Intermediate Hamiltonians for a sum of inverse powers in two dimensions

In the continuum in two dimensions, H = −∇² + V(r) (ħ = 1, mass ½), with V(r) = −4/r + 0.5/r^(3/2). Bound the lowest level E with m = 0 and with |m| = 1, by splitting off a solvable Coulomb Hamiltonian H₀ and projecting the rest on N functions. Errors, in brackets, are relative to the binding energy.

Bounds are rounded outwards (lower ones down, upper ones up), and the Sturmians' κ and Z in the safe direction. Errors come from the printed numbers.

Write H = H₀ + W with W > 0. By Cauchy–Schwarz, W ≥ Σ|i⟩(B⁻¹)ᵢⱼ⟨j| for any N functions, where Bᵢⱼ = ⟨i|1/W|j⟩. Bazley takes H₀'s lowest eigenstates, so the levels are bounded below by those of an N×N matrix, but capped at the first level of H₀ that is left out. Ritz's upper bound uses ⟨i|W|j⟩ in place of B⁻¹. Integrals and eigenvalues are enclosed in interval arithmetic, and errors are measured from the middle of a validated node count's interval. The tables give that matrix's lowest eigenvalue, the cap, and the resulting bounds.

For m = 0, −5.5537 < E < −5.5536, and the next level is between −1.091 and −1.090. The base potential −4/r leaves W = 0.5/r^(3/2). H₀'s levels begin −16, −16/9 and −0.64, and its first two reduced radial functions are √r e^(−4r) and (1 − 8r/3)√r e^(−4r/3). In the first, ⟨1/W⟩ = 15√2 √π/128 ≈ 0.2937455, whose inverse 3.40431 replaces ⟨W⟩ = 8√2 √π ≈ 20.0530. For N = 2, with normalized functions, B ≈ [[0.293746, −0.175255], [−0.175255, 4.96063]] and B⁻¹ ≈ [[3.47760, 0.122861], [0.122861, 0.205928]].
N | matrix's lowest | cap | lower | Ritz | lower, next level
1 | −12.596 | −16/9 | −12.60 (127%) | 4.06 (173%) | −1.78 (63%)
2 | −12.524 | −0.64 | −12.53 (126%) | −2.67 (52%) | −1.58 (45%)
3 | −12.508 | −16/49 | −12.51 (125%) | −2.76 (50%) | −1.56 (43%)
4 | −12.502 | −16/81 | −12.51 (125%) | −2.79 (50%) | −1.56 (43%)
6 | −12.498 | −16/169 | −12.50 (125%) | −2.81 (49%) | −1.55 (42%)

Bound Coulomb states are not complete, but the Sturmians Sₙ, which are √r e^(−κr) times Laguerre polynomials orthonormal in the weight 1/r, are. With a base −Z/r, they make H₀ + κ² diagonal, with entries 2κ(n + 0.5) − Z for n = 0, 1, …. Projecting W on Sₙ/r then proves E ≥ −κ² if that diagonal plus B⁻¹ is positive, and no omitted entry is negative. Any Z ≥ 4 keeps W positive, and Z is taken about as large as the omitted entries allow. The Ritz column uses its own κ, at which −κ² is its result. For N = 1, κ = 2.446 and Z = 7.3 give the entries −4.854 and 0.038, and B⁻¹ ≈ 4.85426 lifts the first to 0.00026. For N = 2, κ = 2.406 and Z = 12 give the entries −9.594, −4.782 and 0.03. Then B ≈ [[0.10354103, −0.0082173131], [−0.0082173131, 0.10934320]], and the sum [[0.121955, 0.730169], [0.730169, 4.41839]] has determinant 0.0057.
N | κ | Z | lower | Sturmian Ritz | time
1 | 2.446 | 7.3 | −5.99 (7.9%) | −4.62 (17%) | 70 ms
2 | 2.406 | 12 | −5.79 (4.3%) | −5.31 (4.4%) | 0.1 s
3 | 2.393 | 16 | −5.73 (3.2%) | none found | 0.2 s
4 | 2.385 | 21 | −5.69 (2.5%) | −5.456 (1.8%) | 0.4 s
6 | 2.377 | 30 | −5.651 (1.8%) | −5.494 (1.1%) | 0.5 s
From below, one Sturmian beats the best result with six bound states.

For |m| = 1, −1.3633484 < E < −1.3633483, and the next level is between −0.5298 and −0.5297. With the base −4/r, H₀'s levels begin −16/9, −0.64 and −16/49, and its first two reduced radial functions are r^(3/2) e^(−4r/3) and (1 − 8r/15)r^(3/2) e^(−4r/5). In the first, ⟨1/W⟩ = 945√6 √π/1024 ≈ 4.00666, whose inverse 0.249584 replaces ⟨W⟩ = √6 √π/9 ≈ 0.482401. For N = 2, with normalized functions, B ≈ [[4.006659, −2.476039], [−2.476039, 20.25925]] and B⁻¹ ≈ [[0.269975, 0.0329958], [0.0329958, 0.0533928]].
N | matrix's lowest | cap | lower | Ritz | lower, next level
1 | −1.528 | −0.64 | −1.53 (12%) | −1.295 (5.0%) | −0.640 (21%)
2 | −1.509 | −16/49 | −1.51 (11%) | −1.324 (2.9%) | −0.586 (11%)
3 | −1.503 | −16/81 | −1.51 (11%) | −1.329 (2.5%) | −0.580 (9.5%)
4 | −1.5004 | −16/121 | −1.51 (11%) | −1.331 (2.4%) | −0.578 (9.1%)
6 | −1.498 | −16/225 | −1.50 (10%) | −1.333 (2.2%) | −0.576 (8.7%)

The deeper base −17/r, tuned for N = 6, has the levels −289/9, −11.56 and −289/49. In its lowest state, ⟨1/W⟩ ≈ 0.0255518, whose inverse 39.1362 replaces ⟨W⟩ ≈ 53.3377. For N = 2, with normalized functions, B ≈ [[0.0255518, −0.00972450], [−0.00972450, 0.0785879]] and B⁻¹ ≈ [[41.0703, 5.08206], [5.08206, 13.3535]].
N | matrix's lowest | cap | lower | Ritz | lower, next level
1 | 7.025 | −11.56 | −11.6 (751%) | 21.3 (1660%) | −11.6 (2090%)
2 | −0.842 | −289/49 | −5.90 (333%) | −0.48 (65%) | −5.90 (1010%)
3 | −1.35501 | −289/81 | −3.57 (162%) | −1.315 (3.5%) | −3.57 (574%)
4 | −1.3736 | −289/121 | −2.39 (75%) | −1.3539 (0.69%) | −2.39 (351%)
6 | −1.3736 | −289/225 | −1.374 (0.78%) | −1.3541 (0.68%) | −1.285 (143%)
The cap sets the lower bound on E at N = 1, 2, 3 and 4.

With Sturmians, the entries are 2κ(n + 1.5) − Z. For N = 1, κ = 1.16828 and Z = 5.8 give the entries −2.29516 and 0.0414, and B⁻¹ ≈ 2.2951689 lifts the first to 8.9×10⁻⁶. For N = 2, κ = 1.16776 and Z = 8.1 give the entries −4.59672, −2.2612 and 0.07432. Then B ≈ [[0.21734062, −0.0067555550], [−0.0067555550, 0.21974801]], and the sum [[0.00875352, 0.141583], [0.141583, 2.29382]] has determinant 0.000033.
N | κ | Z | lower | Sturmian Ritz | time
1 | 1.16828 | 5.8 | −1.3649 (0.11%) | −1.3553 (0.59%) | 80 ms
2 | 1.16776 | 8.1 | −1.36367 (0.024%) | −1.3623 (0.077%) | 0.2 s
3 | 1.16767 | 10.5 | −1.36346 (0.0082%) | −1.36303 (0.023%) | 0.2 s
4 | 1.167647 | 12.8 | −1.363400 (0.0038%) | −1.36321 (0.010%) | 0.3 s
6 | 1.1676329 | 17 | −1.363367 (0.0014%) | −1.363306 (0.0031%) | 0.6 s
From below, one Sturmian beats the best result with six bound states.